Weighted Anderson clusters for a spin-(½, ½, 1, ½, 5/2) Heisenberg strip with five sites, one triangle and one square per cell

Each cell n ∈ ℤ has spins aₙ, bₙ, cₙ, dₙ and fₙ of lengths ½, ½, 1, ½ and 5/2 (ħ = 1), and

H = Σₙ [−aₙ·bₙ − aₙ·cₙ − aₙ·dₙ − bₙ·cₙ + bₙ·fₙ − cₙ·aₙ₊₁ − dₙ·fₙ − fₙ·bₙ₊₁].

Bound the ground-state energy per cell, e, by sharing each coupling among its copies in a finite cluster, equally and then optimally.

Gaps come from the printed, rounded bounds.

If the translates of K add up to H, then e is at least K's lowest level. All bounds are verified and rounded outwards. On the consecutive sites a₁, b₁, c₁, d₁, f₁, a₂, b₂ (written a₁…b₂), equal shares give

K = −(1/2) (a₁·b₁ + a₂·b₂) − a₁·c₁ − a₁·d₁ − b₁·c₁ + b₁·f₁ − c₁·a₂ − d₁·f₁ − f₁·b₂.

The lowest sectors of K begin at −5.375 for total spin 1 (16 multiplets), −5.407 for 2 (25), −5.43705 for 3 (25) and −5.423 for 4 (16). So e ≥ −5.438.

The lowest multiplet has ⟨a₁·b₁⟩ = 0.13 and ⟨a₂·b₂⟩ = −0.06. To first order, moving part of a negative coupling to a copy with a lower mean raises the level. Optimizing and rounding gives

K = −0.44 a₁·b₁ − 0.56 a₂·b₂ − a₁·c₁ − a₁·d₁ − b₁·c₁ + b₁·f₁ − c₁·a₂ − d₁·f₁ − f₁·b₂.

The lowest sectors of K begin at −5.345 for total spin 1, −5.385 for 2, −5.4265 for 3 and −5.4261 for 4. So e ≥ −5.427.

Matrix-product states of bond dimension χ give e ≤ −5.222 (χ = 2), −5.257 (χ = 4), −5.271 (χ = 8), −5.274 (χ = 16) and −5.275 (χ = 32 to 48). For 8 of the 11 clusters tried, picked by their results, the table has the lower bound with equal shares, that level's total spin, and the bound with optimized shares. A gap is the distance to −5.275 as a fraction of |e| ≈ 5.275.

cluster | spins | states | equal shares | total spin | gap | optimized | gap | time
a₁…b₂ | 7 | 576 | −5.438 | 3 | 3.1% | −5.427 | 2.9% | 0.03 s
a₁…c₂ | 8 | 1728 | −5.582 | 6 | 5.8% | −5.426 | 2.9% | 0.1 s
b₁…d₂ | 8 | 1728 | −5.776 | 6 | 9.5% | −5.672 | 7.5% | 0.05 s
d₁…a₃ | 8 | 3456 | −5.638 | 5/2 | 6.9% | −5.611 | 6.4% | 0.09 s
f₁…b₃ | 8 | 3456 | −5.418 | 5/2 | 2.7% | −5.398 | 2.3% | 0.1 s
c₁…f₂ | 8 | 5184 | −5.626 | 3 | 6.7% | −5.604 | 6.2% | 0.1 s
d₁…b₃ | 9 | 6912 | −5.449 | 3 | 3.3% | −5.396 | 2.3% | 0.2 s
a₁…f₂ | 10 | 20736 | −5.406 | 3 | 2.5% | −5.369 | 1.8% | 0.8 s

So −5.369 ≤ e ≤ −5.275. The lower bound comes from the row a₁…f₂, whose shares are listed below. Optimized, f₁…b₃ already beats the −5.406 of ten spins with equal shares. The cluster b₁…d₂, which cuts a₁·b₁, a₁·c₁, a₁·d₁, f₀·b₁ on the left and b₂·f₂, c₂·a₃, d₂·f₂ on the right, leaves an optimized gap of 0.397, which is 3.2 times the 0.123 of f₁…b₃, which cuts b₁·f₁, c₁·a₂, d₁·f₁ on the left and a₃·c₃, a₃·d₃, b₃·c₃, b₃·f₃ on the right.

On a₁…f₂, the rounded shares below, listed from left to right, prove e ≥ −5.369. At the optimum, some state of the lowest level gives all copies of a term one mean. The means are uncertified.

term | copies' means at equal shares | new shares | common mean at the optimum | trial state
aₙ·bₙ | 0.10, 0.08 | −0.12, −0.88 | 0.062 | 0.062
aₙ·cₙ | 0.49, 0.41 | −0.08, −0.92 | 0.460 | 0.461
aₙ·dₙ | 0.07, 0.01 | −0.15, −0.85 | 0.044 | 0.076
bₙ·cₙ | 0.24, 0.39 | −0.54, −0.46 | 0.282 | 0.282
bₙ·fₙ | −1.57, −1.64 | 0.49, 0.51 | −1.639 | −1.559
cₙ·aₙ₊₁ | 0.48 | −1 | 0.468 | 0.464
dₙ·fₙ | 1.21, 1.22 | −0.23, −0.77 | 1.216 | 1.215
fₙ·bₙ₊₁ | 1.21 | −1 | 1.198 | 1.156

With coupling J on aₙ·bₙ, aₙ·cₙ, aₙ·dₙ, bₙ·cₙ, cₙ·aₙ₊₁, dₙ·fₙ and fₙ·bₙ₊₁, the cluster a₁…b₂ has these rounded best shares. The upper bounds use χ ≤ 16.

J | equal-share bound | shares of aₙ·bₙ | e ≥ | e ≤
−0.25 | −2.644 | −0.08, −0.17 | −2.639 | −2.577
−0.5 | −3.561 | −0.18, −0.32 | −3.553 | −3.452
−1.5 | −7.356 | −0.75, −0.75 | −7.356 | −7.160
−2 | −9.322 | −0.75, −1.25 | −9.316 | −9.090